The low levels of Li₂H₂⁷⁺ as a trapezoid

Nuclei 1,2 (charge 1) are at height z = 0, 0.5 from the z axis, at azimuths 0° and 180°; nuclei 3,4 (charge 3) are at height z = 1.2, 1 from the z axis, at azimuths 0° and 180°. They are held fixed. An electron in ℝ³, at distances r₁, …, r₄ from them, has H = −½Δ − 1/r₁ − 1/r₂ − 3/r₃ − 3/r₄ in atomic units. Which levels lie below −3.38, and in what order?

Bounds are rounded outwards (lower ones down, upper ones up). Gaps come from the printed bounds.

The point group C₂v makes the sites within {1,2} and {3,4} equivalent. Its 4 symmetry sectors are named here by a function that belongs to each, about the centroid, (s) being the invariant one. The second level of (s) is called 2(s). One s orbital on each of the 4 sites spans 2×(s) and 2×(x), and the 12 p orbitals span 4×(s), 4×(x), 2×(y) and 2×(xy).

The table gives the distances Rᵢⱼ and, from their unrounded values, the potential of the other charges Zⱼ and ⟨H⟩ (rounded up) in each nucleus's own 1s orbital.
site | to 1 | to 2 | to 3 | to 4 | Σ Zⱼ/Rᵢⱼ | 1s energy
1 | 0 | 1 | 1.3 | 1.92 | 4.87 | −4.60
3 | 1.3 | 1.92 | 0 | 2 | 2.79 | −7.28

By Birman–Schwinger, the levels below −(2.6)²/2 are as many as the eigenvalues above 2.6 of Σ ZᵢPᵢₙ/n, where Zᵢ is site i's charge and Pᵢₙ projects on its shell n of Sturmians (hydrogen orbitals with exponent 2.6) in the inner product of −½Δ + 3.38. Past shell N, replacing 1/n by 0 can only lower that count, and by 1/(N+1) only raise it. The larger count is finite once 8/(N+1) < 2.6, from N = 3 on. Interval arithmetic gives these numbers of levels in each sector, and of states in all:
N | (s) | (x) | (y) | others | states | time
2 | ≥1 | ≥1 | ≥0 | ≥0 | ≥2 | 7 ms
3 | 2–5 | 1–4 | 0–1 | 0–1 | 3–11 | 20 ms
4 | 2–4 | 1–2 | 1 | 0 | 4–7 | 20 ms
6 | 3 | 2 | 1 | 0 | 6 | 50 ms
So exactly 6 states, not counting spin, lie below −3.38.

Moving the exponent from 2.6 until a count changes encloses each level E.
level | N=4 (0.1 s) | N=8 (0.4 s) | N=13 (4.3 s) | functions | last gap/(−E)
1(s) | [−8.30, −6.56] | [−7.60, −7.28] | [−7.503, −7.410] | 910 | 1%
2(s) | [−5.27, −4.43] | [−5.03, −4.91] | [−4.994, −4.961] | 910 | 0.7%
3(s) | [−4.17, −3.09] | [−3.957, −3.857] | [−3.927, −3.900] | 910 | 0.7%
1(x) | [−8.19, −5.89] | [−7.39, −6.99] | [−7.27, −7.15] | 910 | 2%
2(x) | [−3.98, −2.78] | [−3.694, −3.602] | [−3.666, −3.641] | 910 | 0.7%
1(y) | [−3.99, −3.70] | [−3.917, −3.900] | [−3.9127, −3.9102] | 728 | 0.06%
Of 11 pairs of levels in different sectors, these columns order 7, 9 and 10. N = 13 proves 1(s) < 1(x) < 2(s) < (3(s), 1(y), overlapping) < 2(x).

The counts are also what Lehmann's method needs. If (H−λ)(H+3.38) is negative on the span of m independent trial functions of a sector, the top m of its counted levels lie above λ. With Ritz's upper bounds, even-tempered s, p, d and f Gaussians of that symmetry give
1(s) in [−7.46512, −7.46496], 2(s) in [−4.98074, −4.98039] and 3(s) in [−3.9183, −3.9163] (214 functions, 5.1 s);
1(y) in [−3.9193, −3.9116] (90 functions, 4.7 s).
Taking the better of each pair of bounds, 1(s) < 1(x) < 2(s) < 3(s) < 1(y) < 2(x).

The first excitation, to 1(x), costs between 0.194 and 0.316.

With all lengths times 2, N = 13 gives 1(s) in [−6.06, −5.68], 1(x) in [−6.06, −5.68], 2(s) in [−3.236, −3.207], 3(s) in [−2.788, −2.760], 1(y) in [−2.592, −2.577] and 2(x) in [−2.811, −2.765]. So on the way 1(y) crosses 2(x).